Sharing the field among bonds: the XYZ model in a field on a graph of six sites and seven bonds

Each site has a spin ½ with Pauli matrices X, Y, Z, and a string is a product of these. Enclose the lowest eigenvalue E₀ of
  (a) H = −5X₁X₂ − 5X₂X₃ − 2X₂X₄ + Y₂Y₄ − 2X₂X₅ + Y₂Y₅ − 5X₂X₆ − 5X₄X₆ + Z₄Z₆ − 5X₅X₆ + Z₅Z₆ − 4Z₁ − 8Z₂ − 4Z₃ − 6Z₄ − 6Z₅ − 4Z₆
  (b) H = −9X₁X₂ − Y₁Y₂ − 9X₂X₃ − Y₂Y₃ − 18X₂X₄ − 2Y₂Y₄ − 18X₂X₅ − 2Y₂Y₅ − 9X₂X₆ − Y₂Y₆ − 8X₄X₆ + Z₄Z₆ − 8X₅X₆ + Z₅Z₆ − 3Z₁ − 21Z₂ − 3Z₃ − 9Z₄ − 9Z₅ − 9Z₆
  (c) H = −17X₁X₂ − 7Y₁Y₂ + Z₁Z₂ − 17X₂X₃ − 7Y₂Y₃ + Z₂Z₃ − 18X₂X₄ − 8Y₂Y₄ − 18X₂X₅ − 8Y₂Y₅ − 18X₂X₆ − 8Y₂Y₆ − 19X₄X₆ − 9Y₄Y₆ − Z₄Z₆ − 19X₅X₆ − 9Y₅Y₆ − Z₅Z₆ − 12Z₁ − 60Z₂ − 12Z₃ − 24Z₄ − 24Z₅ − 36Z₆
  (d) H = −5X₁X₂ − 2Y₁Y₂ − Z₁Z₂ − 5X₂X₃ − 2Y₂Y₃ − Z₂Z₃ − 8X₂X₄ − 2Y₂Y₄ − 8X₂X₅ − 2Y₂Y₅ − 5X₂X₆ − 2Y₂Y₆ − Z₂Z₆ − 8X₄X₆ − 2Y₄Y₆ − 8X₅X₆ − 2Y₅Y₆ − 2Z₁ − 14Z₂ − 2Z₃ − 8Z₄ − 8Z₅ − 10Z₆

Bounds are rounded outwards (lower ones down, upper ones up). Percentages come from the rounded numbers as printed.

(a) Giving each term its own lowest eigenvalue, E₀ ≥ −65. On one bond, ZZ = q = ±1 is conserved, so YY = −qXX and the second Z is q times the first. That leaves two anticommuting strings, so xXX + yYY + zZZ with fields −b and −b′ has the lowest level qz − √((x − qy)² + (b + qb′)²), listed below for q = 1 and then −1. Each site's field may be divided among its bonds so as to raise the total. Split H into the left sides of
  −5X₁X₂ − 4Z₁ − (1/2)Z₂ ≥ min(−√(5² + (9/2)²), −√(5² + (7/2)²)) = −√181/2
  −5X₂X₃ − Z₂ − 4Z₃ ≥ min(−√(5² + 5²), −√(5² + 3²)) = −5√2
  −2X₂X₄ + Y₂Y₄ − (1/2)Z₂ − (5/2)Z₄ ≥ min(−√(3² + 3²), −√(1² + 2²)) = −3√2
  −2X₂X₅ + Y₂Y₅ − (3/2)Z₂ − (3/2)Z₅ ≥ min(−√(3² + 3²), −√(1² + 0²)) = −3√2
  −5X₂X₆ − (9/2)Z₂ − (1/2)Z₆ ≥ min(−√(5² + 5²), −√(5² + 4²)) = −5√2
  −5X₄X₆ + Z₄Z₆ − (7/2)Z₄ − 2Z₆ ≥ min(1 − √(5² + (11/2)²), −1 − √(5² + (3/2)²)) = 1 − √221/2
  −5X₅X₆ + Z₅Z₆ − (9/2)Z₅ − (3/2)Z₆ ≥ min(1 − √(5² + 6²), −1 − √(5² + 3²)) = −1 − √34
So E₀ ≥ −16√2 − √34 − √181/2 − √221/2 ≥ −42.6183.

For an upper bound, take these blocks side by side (unnormalized, with Z = 1 on ↑):
  7|↑↑⟩ − 4|↑↓⟩ − 3|↓↑⟩ + 2|↓↓⟩ on sites 1 and 2, with ⟨Z₁⟩ = ⟨X₁X₂⟩ = 2/3, ⟨X₂⟩ = −34/39, ⟨Y₂⟩ = 0, ⟨Z₂⟩ = 19/39
  2|↑⟩ − |↓⟩ on site 3, with ⟨X₃⟩ = −4/5, ⟨Z₃⟩ = 3/5
  5|↑↑⟩ − 4|↑↓⟩ − 2|↓↑⟩ + 2|↓↓⟩ on sites 4 and 6, with ⟨X₄⟩ = −36/49, ⟨Y₄⟩ = 0, ⟨Z₄⟩ = 33/49, ⟨X₆⟩ = −48/49, ⟨Z₆⟩ = ⟨Z₄Z₆⟩ = 9/49, ⟨X₄X₆⟩ = 36/49
  2|↑⟩ − |↓⟩ on site 5, with ⟨X₅⟩ = −4/5, ⟨Y₅⟩ = 0, ⟨Z₅⟩ = 3/5
A term's mean is the product of its parts' means in the blocks. This gives ⟨H⟩ = −5·(2/3) − 5·(−34/39)·(−4/5) − 2·(−34/39)·(−36/49) − 2·(−34/39)·(−4/5) − 5·(−34/39)·(−48/49) − 5·(36/49) + 9/49 − 5·(−4/5)·(−48/49) + (3/5)·(9/49) − 4·(2/3) − 8·(19/39) − 4·(3/5) − 6·(33/49) − 6·(3/5) − 4·(9/49) ≤ −38.4039.

Hence −42.6183 ≤ E₀ ≤ −38.4039, a gap of 11% of the trial energy's depth below the spectrum's mean (at 0). Numerically (uncertified) E₀ ≈ −39.0848, so the lower bound has 84% of the slack.

(b) Term by term, E₀ ≥ −142. Split H into the left sides of
  −9X₁X₂ − Y₁Y₂ − 3Z₁ − 3Z₂ ≥ min(−√(8² + 6²), −√(10² + 0²)) = −10
  −9X₂X₃ − Y₂Y₃ − 3Z₂ − 3Z₃ ≥ −10
  −18X₂X₄ − 2Y₂Y₄ − 6Z₂ − 6Z₄ ≥ min(−√(16² + 12²), −√(20² + 0²)) = −20
  −18X₂X₅ − 2Y₂Y₅ − 6Z₂ − 6Z₅ ≥ −20
  −9X₂X₆ − Y₂Y₆ − 3Z₂ − 3Z₆ ≥ −10
  −8X₄X₆ + Z₄Z₆ − 3Z₄ − 3Z₆ ≥ min(1 − √(8² + 6²), −1 − √(8² + 0²)) = −9
  −8X₅X₆ + Z₅Z₆ − 3Z₅ − 3Z₆ ≥ −9
So E₀ ≥ −88.

Both values of q tie on every bond, as these fields are tuned to make a product state exact. With ⟨Z⟩ = 1/3 and ⟨X⟩ = 2√2/3 on every site, ⟨H⟩ = −79·(8/9) + 2·(1/9) − 54·(1/3) = −88. The bounds meet, so E₀ = −88.

(c) Term by term, E₀ ≥ −354. Split H into the left sides of
  −17X₁X₂ − 7Y₁Y₂ + Z₁Z₂ − 12Z₁ − 12Z₂ ≥ min(1 − √(10² + 24²), −1 − √(24² + 0²)) = −25
  −17X₂X₃ − 7Y₂Y₃ + Z₂Z₃ − 12Z₂ − 12Z₃ ≥ −25
  −18X₂X₄ − 8Y₂Y₄ − 12Z₂ − 12Z₄ ≥ min(−√(10² + 24²), −√(26² + 0²)) = −26
  −18X₂X₅ − 8Y₂Y₅ − 12Z₂ − 12Z₅ ≥ −26
  −18X₂X₆ − 8Y₂Y₆ − 12Z₂ − 12Z₆ ≥ −26
  −19X₄X₆ − 9Y₄Y₆ − Z₄Z₆ − 12Z₄ − 12Z₆ ≥ min(−1 − √(10² + 24²), 1 − √(28² + 0²)) = −27
  −19X₅X₆ − 9Y₅Y₆ − Z₅Z₆ − 12Z₅ − 12Z₆ ≥ −27
So E₀ ≥ −182.

With ⟨Z⟩ = 2/3 and ⟨X⟩ = √5/3 on every site, ⟨H⟩ = −126·(5/9) − 168·(2/3) = −182. The bounds meet, so E₀ = −182.

(d) Term by term, E₀ ≥ −108. Split H into the left sides of
  −5X₁X₂ − 2Y₁Y₂ − Z₁Z₂ − 2Z₁ − 2Z₂ ≥ min(−1 − √(3² + 4²), 1 − √(7² + 0²)) = −6
  −5X₂X₃ − 2Y₂Y₃ − Z₂Z₃ − 2Z₂ − 2Z₃ ≥ −6
  −8X₂X₄ − 2Y₂Y₄ − 4Z₂ − 4Z₄ ≥ min(−√(6² + 8²), −√(10² + 0²)) = −10
  −8X₂X₅ − 2Y₂Y₅ − 4Z₂ − 4Z₅ ≥ −10
  −5X₂X₆ − 2Y₂Y₆ − Z₂Z₆ − 2Z₂ − 2Z₆ ≥ −6
  −8X₄X₆ − 2Y₄Y₆ − 4Z₄ − 4Z₆ ≥ −10
  −8X₅X₆ − 2Y₅Y₆ − 4Z₅ − 4Z₆ ≥ −10
So E₀ ≥ −58.

With ⟨Z⟩ = 1/2 and ⟨X⟩ = √3/2 on every site, ⟨H⟩ = −47·(3/4) − 3·(1/4) − 44·(1/2) = −58. The bounds meet, so E₀ = −58.